Which occupied and virtual blocks of T1 and T2 matter: 6 electrons in 7 orbitals of the molecule [Cl][Be][Cl] with its Cl1–Be–Cl3 angle at 145°

The molecule BeCl₂ (SMILES [Cl][Be][Cl], with its heavy atoms numbered from the left), with its Cl1–Be–Cl3 angle set to 145°. Bond lengths in Å: Cl1–Be, Be–Cl3 1.76. We keep 6 electrons in 7 localized RHF/cc-pVDZ orbitals, and freeze the other 32. Filled in the mean field: 1 = σ(Be–Cl3), 2 = p(Cl1), 3 = p(Cl3). Empty: 4 = sp(Be), 5 = p(Be), 6 = σ*(Be–Cl3), 7 = σ*(Cl1–Be).

H = Σ h_pq E_pq + ½ Σ (pq|rs)(E_pq E_rs − δ_qr E_ps), where E_pq = a_p†a_q + b_p†b_q, and a and b annihilate up and down electrons. Our bounds are for this finite model, defined by these rounded integrals, with h_pq = h_qp, (pq|rs) = (qp|rs) = (rs|pq) and all others zero. Repulsion integrals under 6 were replaced by their mean field. All energies are in millihartree.
h11 = −2836, h22 = −1689, h33 = −2202, h44 = −1506, h55 = −1515, h66 = −1573, h77 = −1267, h14 = 64, h16 = 187, h17 = −24, h23 = −15, h25 = −37, h35 = 80, h46 = −56, h47 = −50, h67 = 102
(11|11) = 654, (11|22) = 191, (11|33) = 483, (11|44) = 317, (11|55) = 328, (11|66) = 453, (11|77) = 266, (22|22) = 503, (22|33) = 162, (22|44) = 251, (22|55) = 274, (22|66) = 213, (22|77) = 363, (33|33) = 503, (33|44) = 251, (33|55) = 274, (33|66) = 363, (33|77) = 213, (44|44) = 385, (44|55) = 324, (44|66) = 308, (44|77) = 308, (55|55) = 356, (55|66) = 317, (55|77) = 317, (66|66) = 374, (66|77) = 277, (77|77) = 374
(13|13) = 70, (14|14) = 12, (15|15) = 12, (16|16) = 74, (17|17) = 6, (25|25) = 30, (27|27) = 18, (35|35) = 30, (36|36) = 18, (45|45) = 25, (46|46) = 28, (47|47) = 28, (56|56) = 33, (57|57) = 33, (67|67) = 17
(11|14) = −26, (11|16) = −82, (11|17) = 22, (11|25) = 29, (11|35) = −30, (11|46) = 23, (11|47) = 36, (22|16) = 19, (22|17) = −8, (22|25) = −63, (22|35) = 21, (22|46) = −29, (22|47) = −17, (33|14) = −19, (33|16) = −78, (33|17) = 8, (33|25) = 21, (33|35) = −63, (33|46) = 17, (33|47) = 29, (44|14) = 15, (44|16) = 26, (44|17) = 8, (44|25) = 20, (44|35) = 20, (44|46) = 14, (44|47) = −14, (44|67) = 15, (55|16) = 25, (55|25) = 24, (55|35) = 24, (66|14) = −11, (66|16) = −22, (66|17) = 9, (66|25) = 25, (66|35) = −6, (66|46) = 8, (66|47) = 23, (77|16) = 28, (77|25) = −6, (77|35) = 25, (77|46) = −23, (77|47) = −8
(13|36) = −14, (13|45) = 7, (13|56) = 28, (13|57) = −9, (14|16) = 12, (14|35) = 6, (14|46) = 9, (14|47) = −6, (14|67) = 7, (15|36) = 11, (15|45) = 7, (15|56) = 14, (15|57) = −10, (16|35) = 34, (17|46) = 8, (17|67) = 6, (27|56) = −7, (27|57) = 6, (36|56) = 6, (36|57) = −7, (45|56) = 11, (45|57) = −11, (46|67) = 12, (47|67) = −12, (56|57) = −19

We want the energy E of the lowest singlet to within 0.3, using only some blocks of the three-index conditions. A block takes each factor from one class of the mean field's orbitals: occupied (o), {1,2,3}; virtual (v), {4,5,6,7}. The variational 2-RDM (two-electron reduced density matrix) lower bound, or bootstrap, is a semidefinite program. Its unknowns are the one- and two-body moments (expectation values), and it minimizes ⟨H⟩ under conditions that the true state meets. The moments that it finds, the minimizer, need not be those of any state. They can be taken real, and averaged over spin rotations and the changes of orbitals' signs that leave H unchanged. We start with the sum rules ⟨N⟩ = 6, ⟨E_pq N⟩ = 6⟨E_pq⟩ and ⟨S²⟩ = 0, and with ⟨O†O⟩ ≥ 0 for every O that removes two electrons (the P condition), adds two (Q) or moves one (G). At each step we try further conditions, shortlist them, and from that list keep the cheapest that meets the target, or else the cheapest that gains at least nine tenths as much as the best. A new block can be a matrix of its own, or share one with other blocks, which adds the entries between them. If it joins the last matrix that we kept, we count only the rise in cost.

For orbital 1, say, α1 = a1†a1, β1 = b1†b1, α1′ = 1 − α1, n1 = E11, m1 = 2 − n1, S1 is its spin, and z1 and d1 project on zero and double occupation. A configuration lists the number of electrons in each orbital. The upper bound comes from a truncated configuration-interaction (CI) trial state, here CI in the configurations 2220000, 1210110, 0220020, 2200200, 2020200, 2210100, 2020002, 2200020, 0221010, 1211100, 2120100 and 0222000, at −8597.819. Its main configurations, with their weights rounded down, are 2220000 99.4%, 1210110 0.16%, 0220020 0.13%, 2200200 0.07%, 2020200 0.07%, 2210100 0.05%. We build several such states with the help of full CI, which is affordable here, and pick one with a small error. Full CI also guides the search, by showing how much is left to gain. Numbers are computed in floating point unless they are called proved. Proved bounds are rounded outwards. Unproved energies and gains can be off by 1 in their last digit, as we round them so that they add up. Working uses the printed numbers, an expectation value given without working uses the unrounded moments, and a 0 may be a small number rounded.

Step 1. P, Q and G give −8598.871, which leaves a gap of 1.052. We show a few of the moments, rounded, in units of 10⁻⁴. We mostly pick ones that differ a lot from the trial state's, or that a test below depends on.
moment | meaning | trial state | minimizer
d5 | p(Be) doubly occupied | 15 | 23
m1m2 | holes in σ(Be–Cl3) times holes in p(Cl1) | 0 | 40
m1n6 | holes in σ(Be–Cl3) times electrons in σ*(Be–Cl3) | 75 | 88
m2n6 | holes in p(Cl1) times electrons in σ*(Be–Cl3) | 0 | 37
m3n6 | holes in p(Cl3) times electrons in σ*(Be–Cl3) | 24 | 40
S1·S5 | spin correlation of σ(Be–Cl3) and p(Be) | 4 | 6
E51E63 | electrons from σ(Be–Cl3) to p(Be) and from p(Cl3) to σ*(Be–Cl3) | 127 | 49
Against the trial state, the minimizer changes the terms of H that move no electrons by +1.72. Among the others, it saves most on moving two electrons from σ(Be–Cl3) and p(Cl3) to p(Be) and σ*(Be–Cl3) (−0.45), then a pair from p(Cl1) to p(Be) (−0.44), then a pair from σ(Be–Cl3) to σ*(Be–Cl3) (−0.26).
With K = n4 + n5 + n6 + n7 electrons excited, ⟨K(K − 1)⟩/⟨K⟩ would be 1 for double excitations alone. It is 0.94 in the trial state and 2.08 in the minimizer, whose excitations come in larger bunches.

To find the numbered tests, we scan thousands of simple three-index inequalities at the minimizer, and pick a few that it breaks, favouring short ones with a large estimated gain.

Erdahl's T2 condition is ⟨O†O + OO†⟩ ≥ 0 for any sum O of products of a creator followed by two annihilators. The three-body terms cancel.
(1) This tests the spins and occupations of σ(Be–Cl3), p(Cl3) and p(Be) with the T2 operators u = b5†a3a5 and v = b1†a1a3, writing (u,v) for ⟨u†v + vu†⟩.
(u,u) = ⟨α3α5β5′ + α3′α5′β5⟩ = ⟨½ n5 − d5 + ⅔ S3·S5⟩ = ½(61) − 23 + ⅔(−14) ≈ −1.8, which is already impossible
(v,v) = ⟨α1β1′α3 + α1′β1α3′⟩ = ⟨½ m1 − z1 + ⅔ S1·S3⟩ = ½(56) − 20 + ⅔(−9) = 2
(u,v) = ⟨a1†b5†b1a5⟩ = ⟨−⅔ S1·S5⟩ = −⅔(6) = −4
For O = 2u + v, (O,O) = 4(−1.8) + 2 + 4(−4) = −21.2, which is impossible. The trial state gives 1.4.

T1 is like T2, but for products of three annihilators.
(2) This tests a diagonal element of T1 on σ(Be–Cl3), p(Cl3) and σ*(Be–Cl3), with u = a1a3a6.
(u,u) = ⟨α1α3α6 + α1′α3′α6′⟩ = ⟨½ n6 + ¼ m1m3 − ¼ m1n6 − ¼ m3n6 + ⅓ S1·S3 + ⅓ S1·S6 + ⅓ S3·S6⟩ = ½(55) + ¼(23) − ¼(88) − ¼(40) + ⅓(−9) + ⅓(−10) + ⅓(5) ≈ −3.4, which is impossible. The trial state gives 0.3.

A condition's cost is its number of Lagrange multipliers: one for an equation or inequality, and r(r + 1)/2 for each spin block with r rows, which makes 3724 for P, Q and G. Its least eigenvalue is that of its matrix at the current minimizer, in the moments' units, with a row for each distinct product of operators. Its gain is the rise in the bound when we add it and solve again.
condition | cost | least eigenvalue | gain
T1 on ooo | 37 | 9940 | 0.000
T1 on oov | 744 | −5.6 | 0.198
T1 on ovv | 1347 | −3.3 | 0.086
T1 on vvv | 220 | 9948 | 0.000
T2 on o†oo | 423 | −4.6 | 0.036
T2 on o†ov | 3294 | −7.2 | 0.153
T2 on o†vv | 1347 | 9942 | 0.000
T2 on v†oo | 744 | 9942 | 0.000
T2 on v†ov | 5832 | −6.1 | 0.267
T2 on v†vv | 2380 | −1.5 | 0.020
We keep T2 on v†ov, and the gap falls to 0.785.

Step 2.
moment | meaning | trial state | minimizer
m1m2 | holes in σ(Be–Cl3) times holes in p(Cl1) | 0 | 36
m1n6 | holes in σ(Be–Cl3) times electrons in σ*(Be–Cl3) | 75 | 84
m2n6 | holes in p(Cl1) times electrons in σ*(Be–Cl3) | 0 | 27
m3n6 | holes in p(Cl3) times electrons in σ*(Be–Cl3) | 24 | 38
E51E63 | electrons from σ(Be–Cl3) to p(Be) and from p(Cl3) to σ*(Be–Cl3) | 127 | 47
⟨K(K − 1)⟩/⟨K⟩ is 1.87, against 0.94 in the trial state.

(3) This tests the amplitude for moving two electrons from σ(Be–Cl3) and p(Be) to p(Cl3) and σ*(Be–Cl3) with the T1 operators u = a1a3b6, v = a1b1a5 and w = a3a6b6.
(u,u) = ⟨α1α3β6 + α1′α3′β6′⟩ = ⟨½ n6 + ¼ m1m3 − ¼ m1n6 − ¼ m3n6 + ⅓ S1·S3 − ⅓ S1·S6 − ⅓ S3·S6⟩ = ½(56) + ¼(24) − ¼(84) − ¼(38) + ⅓(−8) − ⅓(−10) − ⅓(4) ≈ 2.8
(v,v) = ⟨α1β1α5 + α1′β1′α5′⟩ = ⟨½ n5 + z1 − ½ m1n5⟩ = ½(62) + 19 − ½(36) = 32
(w,w) = ⟨α3α6β6 + α3′α6′β6′⟩ = ⟨½ m3 + d6 − ½ m3n6⟩ = ½(57) + 18 − ½(38) = 27.5
(u,v) = ⟨−a3†b6†b1a5⟩ = ⟨−⅙ E31E65 − ⅓ E61E35⟩ = −⅙(−46) − ⅓(57) ≈ −11.3
(u,w) = ⟨a6†a1α3′ − a6†a1β6⟩ = ⟨−½ E61n6 + ⅙ E61m3 + ⅙ E63E31⟩ = −½(−2) + ⅙(−23) + ⅙(−8) ≈ −4.2
(v,w) = 0
For O = 8u + 3v + w, (O,O) = 64(2.8) + 9(32) + 27.5 + 48(−11.3) + 16(−4.2) + 6(0) ≈ −115, which is impossible. The trial state gives 104.

(4) This tests the spins and occupations of σ(Be–Cl3), p(Cl1) and p(Be) with the T2 operators u = E12a5 and v = E15a2.
(u,u) = ⟨m2 − ½ m1m2 + ½ m1n5 − ½ m2n5 − 2 S1·S2⟩ = 29 − ½(36) + ½(36) − ½(53) − 2(3) = −3.5, which is already impossible
(v,v) = ⟨m2 − ½ m1m2 + ½ m1n5 − ½ m2n5 − 2 S1·S5⟩ = 29 − ½(36) + ½(36) − ½(53) − 2(4) = −5.5, which is already impossible
(u,v) = ⟨−½ m2 + ¼ m1m2 − ¼ m1n5 + ¼ m2n5 + S1·S2 + S1·S5 − S2·S5⟩ = −½(29) + ¼(36) − ¼(36) + ¼(53) + 3 + 4 − (−1) = 6.75
For O = u − v, (O,O) = −3.5 + (−5.5) − 2(6.75) = −22.5, which is impossible. The trial state gives 23.4.

From here on we list a block on its own only if its least eigenvalue is negative, and among the six lowest for single blocks. We try only a few shared matrices: up to five that add a block to the last matrix that we kept and, from step 3, up to two that pair new blocks of the other type, T1 or T2. Where there are more to choose from, we compare their least eigenvalues, and favour low ones. We solve with 14 conditions, and list 10.
condition | cost | least eigenvalue | gain
T1 on oov | 744 | −2.2 | 0.057
T1 on ovv | 1347 | −1.1 | 0.029
T2 on o†oo | 423 | −2.7 | 0.017
T2 on o†ov | 3294 | −4.1 | 0.069
T2 on v†vv | 2380 | −0.30 | 0.001
T2 on v†ov and o†oo in one matrix | 3447 | −4.0 | 0.123
T2 on v†ov and o†ov in one matrix | 11934 | −5.0 | 0.239
T2 on v†ov and o†vv in one matrix | 6819 | −3.3 | 0.134
T2 on v†ov and v†oo in one matrix | 4776 | −2.8 | 0.131
T2 on v†ov and v†vv in one matrix | 9676 | −2.2 | 0.045
We keep T2 on v†ov and o†ov in one matrix, and the gap falls to 0.546.

Step 3. The unit is now 10⁻⁵.
moment | meaning | trial state | minimizer
d5 | p(Be) doubly occupied | 152 | 169
m1m2 | holes in σ(Be–Cl3) times holes in p(Cl1) | 0 | 209
m2n6 | holes in p(Cl1) times electrons in σ*(Be–Cl3) | 0 | 186
m3n6 | holes in p(Cl3) times electrons in σ*(Be–Cl3) | 243 | 344
E61E53 | electrons from σ(Be–Cl3) to σ*(Be–Cl3) and from p(Cl3) to p(Be) | −7637 | −8085
⟨K(K − 1)⟩/⟨K⟩ is 1.52, against 0.94 in the trial state.

(5) This tests the amplitude for moving an electron from sp(Be) to σ*(Be–Cl3) with the T1 operators u = a1a3a6 and v = a1a3a4.
(u,u) = ⟨α1α3α6 + α1′α3′α6′⟩ = ⟨½ n6 + ¼ m1m3 − ¼ m1n6 − ¼ m3n6 + ⅓ S1·S3 + ⅓ S1·S6 + ⅓ S3·S6⟩ = ½(549) + ¼(234) − ¼(827) − ¼(344) + ⅓(−72) + ⅓(−114) + ⅓(37) ≈ −9.4, which is already impossible
(v,v) = ⟨α1α3α4 + α1′α3′α4′⟩ = ⟨½ n4 + ¼ m1m3 − ¼ m1n4 − ¼ m3n4 + ⅓ S1·S3 + ⅓ S1·S4 + ⅓ S3·S4⟩ = ½(94) + ¼(234) − ¼(120) − ¼(59) + ⅓(−72) + ⅓(−11) + ⅓(−18) ≈ 27.1
(u,v) = ⟨a6†a4 − a6†a4α1′ − a6†a4α3′⟩ = ⟨½ E64 − ⅙ E64m1 − ⅙ E64m3 − ⅙ E61E14 − ⅙ E63E34⟩ = ½(144) − ⅙(209) − ⅙(65) − ⅙(185) − ⅙(32) ≈ −9.8
For O = 4u + v, (O,O) = 16(−9.4) + 27.1 + 8(−9.8) ≈ −202, which is impossible. The trial state gives 3.

(6) This tests the spins and occupations of σ(Be–Cl3), p(Cl3) and p(Be) with the T2 operators u = b5†a3a5, v = b2†a2a3 and w = b1†a1a3.
(u,u) = ⟨α3α5β5′ + α3′α5′β5⟩ = ⟨½ n5 − d5 + ⅔ S3·S5⟩ = ½(585) − 169 + ⅔(−162) = 15.5
(v,v) = ⟨α2β2′α3 + α2′β2α3′⟩ = ⟨½ m2 − z2 + ⅔ S2·S3⟩ = ½(251) − 118 + ⅔(−2) ≈ 6.2
(w,w) = ⟨α1β1′α3 + α1′β1α3′⟩ = ⟨½ m1 − z1 + ⅔ S1·S3⟩ = ½(547) − 171 + ⅔(−72) = 54.5
(u,v) = ⟨a2†b5†b2a5⟩ = ⟨−⅔ S2·S5⟩ = −⅔(−8) ≈ 5.3
(u,w) = ⟨a1†b5†b1a5⟩ = ⟨−⅔ S1·S5⟩ = −⅔(41) ≈ −27.3
(v,w) = ⟨−a1†b2†b1a2⟩ = ⟨⅔ S1·S2⟩ = ⅔(3) = 2
For O = 4u − 3v + 2w, (O,O) = 16(15.5) + 9(6.2) + 4(54.5) − 24(5.3) + 16(−27.3) − 12(2) ≈ −66, which is impossible. The trial state gives 20.1.

We solve with 14 conditions, and list 9.
condition | cost | least eigenvalue | gain
T1 on oov | 744 | −12 | 0.022
T1 on ovv | 1347 | −5.4 | 0.003
T2 on v†vv | 2380 | −0.87 | 0.001
T2 on v†ov, o†ov and o†oo in one matrix | 5715 | −18 | 0.094
T2 on v†ov, o†ov and o†vv in one matrix | 10923 | −21 | 0.125
T2 on v†ov, o†ov and v†oo in one matrix | 7800 | −51 | 0.130
T2 on v†ov, o†ov and v†vv in one matrix | 15148 | −11 | 0.071
T1 on oov and vvv in one matrix | 1732 | −33 | 0.123
T1 on ooo and ovv in one matrix | 1786 | −22 | 0.086
We keep T1 on oov and vvv in one matrix, and the gap falls to 0.423.

Step 4.
moment | meaning | trial state | minimizer
m1m2 | holes in σ(Be–Cl3) times holes in p(Cl1) | 0 | 137
m1n4 | holes in σ(Be–Cl3) times electrons in sp(Be) | 53 | 89
m1n6 | holes in σ(Be–Cl3) times electrons in σ*(Be–Cl3) | 745 | 815
m2n6 | holes in p(Cl1) times electrons in σ*(Be–Cl3) | 0 | 166
E61E53 | electrons from σ(Be–Cl3) to σ*(Be–Cl3) and from p(Cl3) to p(Be) | −7637 | −7988
Against the trial state, the minimizer changes the terms of H that move no electrons by +0.98. Among the others, it saves most on moving two electrons from σ(Be–Cl3) and p(Cl3) to p(Be) and σ*(Be–Cl3) (−0.25), then an electron from σ(Be–Cl3) to σ*(Be–Cl3) (−0.18), then an electron from p(Cl3) to p(Be) (−0.14).
⟨K(K − 1)⟩/⟨K⟩ is 1.35, against 0.94 in the trial state.

(7) This tests the amplitude for moving two electrons from p(Cl3) and p(Be) to σ(Be–Cl3) and σ*(Be–Cl3) with the T1 operators u = a1a4a6, v = a3a4a5 and w = a1a4a7.
(u,u) = ⟨α1α4α6 + α1′α4′α6′⟩ = ⟨½ m1 − ¼ m1n4 − ¼ m1n6 + ¼ n4n6 + ⅓ S1·S4 + ⅓ S1·S6 + ⅓ S4·S6⟩ = 6
(v,v) = ⟨α3α4α5 + α3′α4′α5′⟩ = ⟨½ m3 − ¼ m3n4 − ¼ m3n5 + ¼ n4n5 + ⅓ S3·S4 + ⅓ S3·S5 + ⅓ S4·S5⟩ = 31
(w,w) = ⟨α1α4α7 + α1′α4′α7′⟩ = ⟨½ m1 − ¼ m1n4 − ¼ m1n7 + ¼ n4n7 + ⅓ S1·S4 + ⅓ S1·S7 + ⅓ S4·S7⟩ = 232
(u,v) = ⟨a1†a6†a5a3⟩ = ⟨⅙ E13E65 − ⅙ E63E15⟩ = −16
(u,w) = ⟨−a7†a6α1′ + a7†a6α4⟩ = ⟨−⅙ E76m1 + ⅙ E76n4 − ⅙ E71E16 − ⅙ E46E74⟩ = 19
(v,w) = ⟨a1†a7†a5a3⟩ = ⟨⅙ E13E75 − ⅙ E73E15⟩ = 0
For O = 12u + 6v − w, (O,O) = 144(6) + 36(31) + 232 + 144(−16) − 24(19) − 12(0) = −548, which is impossible. The trial state gives 532.

We solve with 10 conditions, and list 6.
condition | cost | least eigenvalue | gain
T1 on ovv | 1347 | −3.1 | 0.005
T2 on v†vv | 2380 | −0.53 | 0.000
T1 on oov, vvv and ooo in one matrix | 501 | −1.8 | 0.005
T1 on oov, vvv and ovv in one matrix | 4323 | −11 | 0.050
T2 on v†oo and v†vv in one matrix | 5716 | −4.7 | 0.002
T2 on o†vv and v†vv in one matrix | 7231 | −1.2 | 0.001
We keep T1 on oov, vvv and ovv in one matrix, and the gap falls to 0.373.

Step 5.
moment | meaning | trial state | minimizer
m1m2 | holes in σ(Be–Cl3) times holes in p(Cl1) | 0 | 128
m2m3 | holes in p(Cl1) times holes in p(Cl3) | 0 | 82
m2n6 | holes in p(Cl1) times electrons in σ*(Be–Cl3) | 0 | 168
E61 | an electron from σ(Be–Cl3) to σ*(Be–Cl3) | −129 | 153
E61E53 | electrons from σ(Be–Cl3) to σ*(Be–Cl3) and from p(Cl3) to p(Be) | −7637 | −7858
⟨K(K − 1)⟩/⟨K⟩ is 1.30, against 0.94 in the trial state.

We solve with 8 conditions, and list 4.
condition | cost | least eigenvalue | gain
T2 on v†vv | 2380 | −0.66 | 0.001
T1 on oov, vvv, ovv and ooo in one matrix | 903 | −14 | 0.057
T2 on v†oo and v†vv in one matrix | 5716 | −2.1 | 0.001
T2 on o†vv and v†vv in one matrix | 7231 | −0.90 | 0.001
We keep T1 on oov, vvv, ovv and ooo in one matrix, and the gap falls to 0.316.

In one more step we solve with 6 conditions, but the one that we would keep narrows the gap by under 1%. We stop without it.

T2′ extends T2 by letting each of its two squares add its own single annihilators, on any of the same orbitals, to O.
These five additions cost 24724, and fall short of the target. Leaving out each matrix in turn would lose 0.057 and 0.230. For comparison, P, Q and G would leave 0.373 with all of T1 at a cost of 6958, or 0.243 with all of T2′ at a cost of 74781.

For the conditions that we kept, the Lagrange multipliers write H as a constant plus terms with nonnegative expectation values (a sum-of-squares certificate, too long to print). Rounding them and the trial state, checking in exact arithmetic and rounding the result outwards proves −8598.135 ≤ E ≤ −8597.818.
Evaluating the certificate in the trial state shows where the remaining gap is, rounded so as to add up: 0.029 in P, 0.058 in Q, 0.105 in G, 0.017 in T2 on v†ov and o†ov in one matrix and 0.107 in T1 on oov, vvv, ovv and ooo in one matrix. Full CI gives −8598.058, so 0.239 of the gap is the trial state's own error.